Bottom of the lowest band, from local energies, in a centred rectangular lattice with plane group c2mm

A particle in the infinite continuum has H = −∇² + V, where

V = −3 C₁ + 2 C₂
C₁ = cos x cos y
C₂ = cos x cos 3y

The coordinates are the phases bᵢ·r of the conventional cell's reciprocal basis, so ∇² = ∂x² + 0.75∂y², with energies in units of ħ²b₁²/2m. Reciprocal vectors G = (h, j) have integer entries with h + j even, and |G|² = h² + 0.75j². Bound the least energy E₀, which is measured from V's mean.

Bounds are rounded outwards (lower ones down, upper ones up). Percentages come from the printed numbers.

Term by term V ≥ −(3×1 + 2×1) = −5, and subdividing the cell proves V ≥ v = −3.68. To improve on E₀ ≥ −3.68, write H = (∇ + ∇S)†·(∇ + ∇S) + ε, with S real and periodic. Here ε = V + ∇²S − |∇S|² is the local energy of exp(−S). The first term is nonnegative and annihilates exp(−S), so min ε ≤ E₀ ≤ max ε (Barta).

Build S from C₁ and C₂. Each symmetrized wave C below has −∇²C = tC, so its coefficient in ∇Cᵢ·∇Cⱼ is that in CᵢCⱼ times (tᵢ + tⱼ − t)/2.

wave | t | size at most
C₁ | 1.75 | 1
C₂ | 7.75 | 1
C₃ = cos 2y | 3 | 1
C₄ = cos 2x | 4 | 1
C₅ = cos 2x cos 2y | 7 | 1
C₆ = cos 4y | 12 | 1
C₇ = cos 2x cos 4y | 16 | 1
C₈ = cos 6y | 27 | 1
C₉ = cos 2x cos 6y | 31 | 1

C₁² = 1/4 + (1/4) C₃ + (1/4) C₄ + (1/4) C₅, so |∇C₁|² = 7/16 + (1/16) C₃ − (1/16) C₄ − (7/16) C₅
C₁C₂ = (1/4) C₃ + (1/4) C₅ + (1/4) C₆ + (1/4) C₇, so ∇C₁·∇C₂ = (13/16) C₃ + (5/16) C₅ − (5/16) C₆ − (13/16) C₇
C₂² = 1/4 + (1/4) C₄ + (1/4) C₈ + (1/4) C₉, so |∇C₂|² = 31/16 + (23/16) C₄ − (23/16) C₈ − (31/16) C₉

For S = s₁C₁ + s₂C₂, ε has mean −0.4375 s₁² − 1.9375 s₂², and its terms include C₁ times −3 − 1.75 s₁ and C₂ times 2 − 7.75 s₂.

The coefficients −12/7 and 8/31 would make ∇²S cancel V. Tuned for a term-by-term estimate, S = −0.4 C₁ + 0.25 C₂ gives
ε = −0.19109375 − 2.3 C₁ + 0.0625 C₂ + 0.1525 C₃ − 0.07984375 C₄ + 0.1325 C₅ − 0.0625 C₆ − 0.1625 C₇ + 0.08984375 C₈ + 0.12109375 C₉.
The waves add up to at most 3.164 in size, so E₀ ≥ −3.36.

Tuned for the true minimum, S = −0.68 C₁ + 0.21 C₂ gives
ε = −0.28774375 − 1.81 C₁ + 0.3725 C₂ + 0.20315 C₃ − 0.03449375 C₄ + 0.29155 C₅ − 0.08925 C₆ − 0.23205 C₇ + 0.06339375 C₈ + 0.08544375 C₉.
Subdivision proves −1.65 ≤ ε ≤ 1.6 everywhere.

Since min ε is concave in S, it can be maximized numerically, and then proved by subdivision. The listed waves join S in order of their terms' sizes in the last ε above. The shortfall is measured from the upper end of −1.04868 ≤ E₀ ≤ −1.04867, which Ritz's method and a Schur complement give in 473 fully symmetric functions (the ground state is positive, so it has that symmetry).

waves in S | rounded coefficients of C₁, C₂ | E₀ ≥ | relative shortfall | time
C₁ and C₂ | −0.68, 0.21 | −1.64 | 56% | 21 ms
+ C₅, C₇ | −1.0, 0.21 | −1.42 | 35% | 24 ms
+ C₃, C₆, C₉ | −1.2, 0.18 | −1.17 | 12% | 43 ms
+ C₄, C₈ | −1.2, 0.19 | −1.16 | 11% | 72 ms
+ 9 more from the previous row's ε | −1.4, 0.22 | −1.065 | 1.6% | 0.3 s
+ 18 more from the previous row's ε | −1.4, 0.21 | −1.0505 | 0.17% | 2.3 s

Second-order perturbation theory gives −3²×(1/4)/1.75 − 2²×(1/4)/7.75 ≈ −1.415, which is provably too low, by about 35% of |E₀|.

Scale V by λ, and compare the first row's bound and relative shortfall with those of the Schur complement on the 6 functions of least t, which lowers λV among the rest to a floor proved afresh for each λ. Barta's bounds use the unrounded coefficients.

λ | E₀ at most | floor of λV | rounded coefficients in S | Barta | Schur
0.25 | −0.085738 | −0.919 | −0.31, 0.063 | −0.2049 (139%) | −0.085755 (0.020%)
1 | −1.04867 | −3.68 | −0.68, 0.21 | −1.64 (56%) | −1.0579 (0.88%)
4 | −7.82 | −14.7 | −1.3, 0.58 | −9.62 (23%) | −9.48 (21%)
16 | −43.6 | −58.8 | −2.4, 1.3 | −47.4 (8.7%) | −62.0 (42%)

Barta's bound is the higher only at λ = 16.